Three-photon Rabi model with a Kerr term: can a converged truncation be trusted?

A doublet (σz = ±1, σ₊ = σ₋† = |↑⟩⟨↓|) couples to an untruncated oscillator a. In units of a's quantum,
H = a†a + 2.5σz + 0.0075a†²a² + 0.1(a³ + a†³)(σ₊ + σ₋).
Among the states that H connects to |0,↓⟩ (no quanta), the lowest level seems to settle when a few are kept. Is that plateau the sector's ground energy?

Bounds are rounded outwards (lower ones down, upper ones up). Gaps and percentages come from the printed numbers.

a³σ₊ annihilates |0,↓⟩, and a†³σ₊ and a†³σ₋ alternately generate |0,↓⟩, |3,↑⟩, |6,↓⟩, |9,↑⟩, |12,↓⟩, …. In this chain d(n) = ⟨n|H|n⟩ and β(n) = ⟨n−1|H|n⟩², counting sites from 0.
|6j,↓⟩: d(2j) = 6j − 2.5 + 0.0075(6j)(6j−1) = 0.27j² + 5.955j − 2.5, β(2j) = 0.01(6j)(6j−1)(6j−2).
|6j+3,↑⟩: d(2j+1) = (6j+3) + 2.5 + 0.0075(6j+3)(6j+2) = 0.27j² + 6.225j + 5.545, β(2j+1) = 0.01(6j+3)(6j+2)(6j+1).
Thus d = −2.5, 5.545, 3.725, 12.04, 10.49, 19.075, 17.795, 26.65, … and β = 0, 0.06, 1.2, 5.04, 13.2, 27.3, 48.96, 79.8, ….

Cut after sites 1, 2, 3, 4, 6 and 8, the chain gives the upper bounds −2.50745114, −2.50763349, −2.50764450, −2.50764538, −2.50764550 and −2.50764550.

Further along, a flat wave of alternating sign has about this energy:
n | (d(n) + d(n+1))/2 | β(n+1) | β(n+2) | mean d minus both √β
2 | 7.8825 | 5.04 | 13.2 | 2.00
4 | 14.7825 | 27.3 | 48.96 | 2.56
10 | 38.7225 | 327.36 | 428.4 | −0.0684
20 | 89.4225 | 2382.66 | 2745.6 | −11.8
40 | 231.3225 | 18157.26 | 19530 | −43.2
100 | 981.0225 | 275433.06 | 283723.2 | −76.5
200 | 3310.5225 | 2181666.06 | 2214445.2 | 345
400 | 12019.5225 | 17366532.06 | 17496889.2 | 3669

For any weight q > 0, a link can lower the energy by at most qψ(n)² + (β/q)ψ(n−1)², by a completed square. So H ≥ diag R, with R(n) = d(n) − q(n) − β(n+1)/q(n+1) and q(0) = 0. The weights q(2j) = 0.00625(6j)(6j−1) and q(2j+1) = 0.00625(6j+3)(6j+2) give
R(2j) = 0.27j² + 5.955j − 2.5 − 0.00625(6j)(6j−1) − 1.6(6j+1) = 0.045j² − 3.6075j − 4.1,
R(2j+1) = 0.27j² + 6.225j + 5.545 − 0.00625(6j+3)(6j+2) − 1.6(6j+4) = 0.045j² − 3.5625j − 0.8925.
So the lowest energy is E ≥ R(80) = −76.4.

Now keep up to 122 sites exact. Positive Schur pivots on those sites prove each lower bound. With S = d(0) − E ≈ 70.4:
last site kept | lower (pivots) | upper (chain cut there) | gap/S | time
15 | −76.4 (tail) | −2.5 | 1.0 | 7 ms
29 | −76.4 (tail) | −9.5 | 0.95 | 8 ms
49 | −76.4 (tail) | −35.7 | 0.58 | 9 ms
71 | −76.4 (tail) | −59.7 | 0.24 | 10 ms
95 | −73.58 (tail) | −71.80 | 0.025 | 20 ms
121 | −72.94501 | −72.94451 | 7.1e-6 | 20 ms
(tail): set by the least R further out.

So the plateau is misleading: E lies at least 70.43 below −2.50764550. The last trial state peaks on site 82, |246,↓⟩, with ⟨a†a⟩ ≈ 248 and ⟨σz⟩ ≈ −0.003, where the chain cut after site 8 has ⟨a†a⟩ ≈ 0.00313 and ⟨σz⟩ ≈ −0.998 (uncertified). The first bound is short by 4.9% of S.